Building Bazley's bound for ¹A₁, ³B₂ and ³A₁ in two electrons on charges 1, 1, 1, 1 and 1/2 (centred square, R = 2 bohr)

Two electrons move in the continuum around fixed point charges: X(2), X(3), X(4) and X(5) go round a square, at a distance R from X(1) at its centre, where R = 2. In atomic units Ĥ = h₁ + h₂ + 1/r₁₂, with h = −∇²/2 − 1/r_X(1) − 1/r_X(2) − 1/r_X(3) − 1/r_X(4) − (1/2)/r_X(5). Energies omit the Coulomb energy among the centres, (1/2)/2 + 3·1/2 + 2·(1/2)/2.828 + 2·1/2.828 + (1/2)/4 + 1/4 ≈ 3.186. The point group is C2v, with X(1) at (0, 0, −0.22), X(2) at (0, 2.00, −0.22), X(3) at (0, 0, 1.78) and X(5) at (0, 0, −2.22) and the others placed by symmetry. In each of the sectors ¹A₁ (totally symmetric), ³B₂ (transforming like y) and ³A₁, the levels are E₀ ≤ E₁ ≤ …, with each multiplet counted once. Which configurations carry the lower bound on E₀?

Bounds are rounded outwards (lower ones down, upper ones up). Gaps and percentages come from the printed numbers.

The states of h below −0.483 are counted by the eigenvalues above 1 of its Birman–Schwinger kernel. Expanding that in 1425 Sturmians, with a bound on the rest, shows that eigenvalue number 29 is at most 0.971, so there are only 28: 12×a₁ + 7×b₂ + 6×b₁ + 3×a₂. Gaussian orbitals |i⟩ approximate those, and 3×b₂ + 4×a₁ + a₂ + b₁ more, marked °, allow for correlation. Bounds on their residuals prove h ≥ Σ eᵢ|i⟩⟨i| − 0.483(1 − P), where P projects on all 37. These are the main ones used below, with their radius about the centre of charge, their mean inverse distance from each kind of centre (which shows where they sit) and their e:

orbital | √⟨r²⟩ | ⟨1/r_X(1)⟩ | ⟨1/r_X(2)⟩ | ⟨1/r_X(3)⟩ | ⟨1/r_X(5)⟩ | e
1a₁ | 1.47 | 1.06 | 0.52 | 0.58 | 0.44 | −2.2549
1b₂ | 2.19 | 0.54 | 0.72 | 0.39 | 0.37 | −1.7293
2a₁ | 2.13 | 0.57 | 0.40 | 0.96 | 0.41 | −1.6511
3a₁ | 2.48 | 0.65 | 0.66 | 0.36 | 0.37 | −1.3708
1b₁ | 2.4 | 0.53 | 0.39 | 0.41 | 0.36 | −1.2942
4a₁ | 2.8 | 0.54 | 0.36 | 0.43 | 0.69 | −1.1938
2b₂ | 3.0 | 0.39 | 0.38 | 0.42 | 0.33 | −1.0112
3b₂ | 4.2 | 0.33 | 0.33 | 0.27 | 0.26 | −0.8370
6a₁ | 4.2 | 0.34 | 0.26 | 0.38 | 0.26 | −0.8195
10b₂° | 4.3 | 0.56 | 0.41 | 0.36 | 0.32 | −0.2036
16a₁° | 4.1 | 0.67 | 0.35 | 0.54 | 0.36 | −0.1818

Without repulsion a configuration has its bare energy, the sum of its e. A state with an electron outside P is only known to lie above −2.2549 − 0.483 = −2.7379, a ceiling on every bound from these orbitals. Bazley's projection restores part of the repulsion: by Cauchy–Schwarz, 1/r₁₂ is at least the operator that is (Q r₁₂ Q)⁻¹ on a set Q of configurations and 0 elsewhere, so that replacement lowers every level. A bound is set either by an eigenvalue of the matrix inside Q or by something left outside. Q starts from the lowest configuration. Each later step adds the lowest one outside if that holds the bound down, and otherwise the one that gains most at that step. The first few give a certificate: with their bare energies D on a diagonal and a rounded matrix M ≥ Q r₁₂ Q, completing squares in D + M⁻¹ − x leaves as many negative ones as there are eigenvalues below x. That is done with the exact M⁻¹ and shown rounded, without terms under 0.0005, and rounding M and x can leave it a little below the table's row for the same configurations. The conclusions use each table's last row, and not these short certificates.

¹A₁ has 16·17/2 (a₁⊗a₁) + 10·11/2 (b₂⊗b₂) + 7·8/2 (b₁⊗b₁) + 4·5/2 (a₂⊗a₂) = 229 configurations. From above, 128 correlated Gaussians give −3.9052, which leaves 0.6046 to recover from bare (1a₁)².

added to Q | its bare energy | bound set by | E₀ ≥ | recovered
(1a₁)² | −2.2549 − 2.2549 = −4.5098 | Q's matrix | −3.9806 | 87.5%
1a₁ 3a₁ | −2.2549 − 1.3708 = −3.6257 | Q's matrix | −3.9700 | 89.3%
1a₁ 4a₁ | −2.2549 − 1.1938 = −3.4487 | Q's matrix | −3.9610 | 90.8%
(1b₂)² | −1.7293 − 1.7293 = −3.4586 | Q's matrix | −3.9553 | 91.7%
(2a₁)² | −1.6511 − 1.6511 = −3.3022 | Q's matrix | −3.9499 | 92.6%
(1b₁)² | −1.2942 − 1.2942 = −2.5884 | Q's matrix | −3.9474 | 93.0%
(3a₁)² | −1.3708 − 1.3708 = −2.7416 | Q's matrix | −3.9455 | 93.3%
all 229 |  | Q's matrix | −3.9252 | 96.7%

For the first three, with x = −3.962:

rows of M | rows of M⁻¹, to four decimals | diagonal of D + M⁻¹ − x
1.890  −0.452  −0.384 | 0.5688  0.1008  0.0770 | 0.0210
−0.452  2.569  −0.023 | 0.1008  0.4071  0.0168 | 0.7434
−0.384  −0.023  2.867 | 0.0770  0.0168  0.3592 | 0.8725

The quadratic form is about 0.873(v₃ + 0.088v₁ + 0.019v₂)² + 0.743(v₂ + 0.134v₁)² + 0.0010v₁². Outside Q nothing is below 1a₁ 2a₁ at −3.9060, so E₀ ≥ −3.962, against the table's −3.9610.

³B₂ has 16·10 (a₁⊗b₂) + 7·4 (b₁⊗a₂) = 188 configurations. From above, 128 correlated Gaussians give −3.5937, which leaves 0.3905 to recover from bare 1a₁ 1b₂.

added to Q | its bare energy | bound set by | E₀ ≥ | recovered
1a₁ 1b₂ | −2.2549 − 1.7293 = −3.9842 | Q's matrix | −3.6268 | 91.5%
1b₂ 3a₁ | −1.7293 − 1.3708 = −3.1001 | Q's matrix | −3.6151 | 94.5%
1a₁ 3b₂ | −2.2549 − 0.8370 = −3.0919 | Q's matrix | −3.6117 | 95.4%
3a₁ 3b₂ | −1.3708 − 0.8370 = −2.2078 | Q's matrix | −3.6105 | 95.7%
1b₂ 4a₁ | −1.7293 − 1.1938 = −2.9231 | Q's matrix | −3.6093 | 96.0%
2a₁ 2b₂ | −1.6511 − 1.0112 = −2.6623 | Q's matrix | −3.6082 | 96.3%
1a₁ 10b₂° | −2.2549 − 0.2036 = −2.4585 | Q's matrix | −3.6073 | 96.5%
all 188 |  | Q's matrix | −3.5998 | 98.4%

For the first three, with x = −3.614:

rows of M | rows of M⁻¹, to four decimals | diagonal of D + M⁻¹ − x
2.81  −0.71  −0.42 | 0.3788  0.0699  0.0349 | 0.0086
−0.71  3.74  0.21 | 0.0699  0.2811  −0.0072 | 0.7950
−0.42  0.21  4.14 | 0.0349  −0.0072  0.2454 | 0.7675

The quadratic form is about 0.795(v₂ + 0.088v₁ − 0.009v₃)² + 0.767(v₃ + 0.046v₁)² + 0.0008v₁². Outside Q nothing is below 1b₂ 2a₁ at −3.3804, so E₀ ≥ −3.614, against the table's −3.6117.

³A₁ has 16·15/2 (a₁⊗a₁) + 10·9/2 (b₂⊗b₂) + 7·6/2 (b₁⊗b₁) + 4·3/2 (a₂⊗a₂) = 192 configurations. From above, 128 correlated Gaussians give −3.5002, which leaves 0.4058 to recover from bare 1a₁ 2a₁.

added to Q | its bare energy | bound set by | E₀ ≥ | recovered
1a₁ 2a₁ | −2.2549 − 1.6511 = −3.9060 | 1a₁ 3a₁ | −3.6257 | 69.1%
1a₁ 3a₁ | −2.2549 − 1.3708 = −3.6257 | Q's matrix | −3.5340 | 91.7%
2a₁ 4a₁ | −1.6511 − 1.1938 = −2.8449 | Q's matrix | −3.5252 | 93.8%
1a₁ 6a₁ | −2.2549 − 0.8195 = −3.0744 | Q's matrix | −3.5218 | 94.7%
2a₁ 3a₁ | −1.6511 − 1.3708 = −3.0219 | Q's matrix | −3.5202 | 95.1%
1b₂ 2b₂ | −1.7293 − 1.0112 = −2.7405 | Q's matrix | −3.5187 | 95.4%
1a₁ 16a₁° | −2.2549 − 0.1818 = −2.4367 | Q's matrix | −3.5177 | 95.7%
all 192 |  | Q's matrix | −3.5059 | 98.6%

For the first three, with x = −3.528:

rows of M | rows of M⁻¹, to four decimals | diagonal of D + M⁻¹ − x
2.70  −0.03  −0.58 | 0.3827  0.0052  0.0573 | 0.0047
−0.03  2.74  −0.05 | 0.0052  0.3651  0.0055 | 0.2674
−0.58  −0.05  3.88 | 0.0573  0.0055  0.2664 | 0.9495

The quadratic form is about 0.949(v₃ + 0.060v₁ + 0.006v₂)² + 0.267(v₂ + 0.018v₁)² + 0.0012v₁². Outside Q nothing is below 1a₁ 4a₁ at −3.4487, so E₀ ≥ −3.528, against the table's −3.5252.

Taking out of the full Q every configuration with an orbital of one symmetry lowers the bounds by:

orbitals | ¹A₁ | ³B₂ | ³A₁
a₁ | 0.5846 (to bare (1a₁)²) | 0.3844 (to bare 1a₁ 1b₂) | 0.4001 (to bare 1a₁ 2a₁)
b₂ | 0.0120 | 0.3844 (to bare 1a₁ 1b₂) | 0.0030
b₁ | 0.0038 | 0.0010 | 0.0011
a₂ | 0.0004 | 0.0010 | under 0.0001

The full bounds took 50 s. In the vector that attains each (uncertified), the slack comes from the projected repulsion and from replacing h by e. Those two parts reach from the unrounded bound up to that vector's own true energy, and so need not add up to the gap to the Gaussians' upper bound. That gap is also given relative to the ionization energy (the ion's ground energy, from a separate trial function, less this level's upper bound: −2.254 + 3.905 = 1.651 for ¹A₁, −2.254 + 3.593 = 1.339 for ³B₂, −2.254 + 3.500 = 1.246 for ³A₁).

sector | leading weights | true − projected repulsion | ⟨h₁ + h₂⟩ − bare | gap
¹A₁ | (1a₁)² 0.947, 1a₁ 3a₁ 0.022, 1a₁ 4a₁ 0.010 | 0.5544 − 0.5294 = 0.0250 | 0.0018 | 0.0200 (1.2%)
³B₂ | 1a₁ 1b₂ 0.983, 1b₂ 3a₁ 0.010, 1a₁ 3b₂ 0.0035 | 0.3725 − 0.3680 = 0.0045 | 0.0023 | 0.0061 (0.46%)
³A₁ | 1a₁ 2a₁ 0.984, 2a₁ 4a₁ 0.0056, 1a₁ 6a₁ 0.0045 | 0.3889 − 0.3840 = 0.0049 | 0.0016 | 0.0057 (0.46%)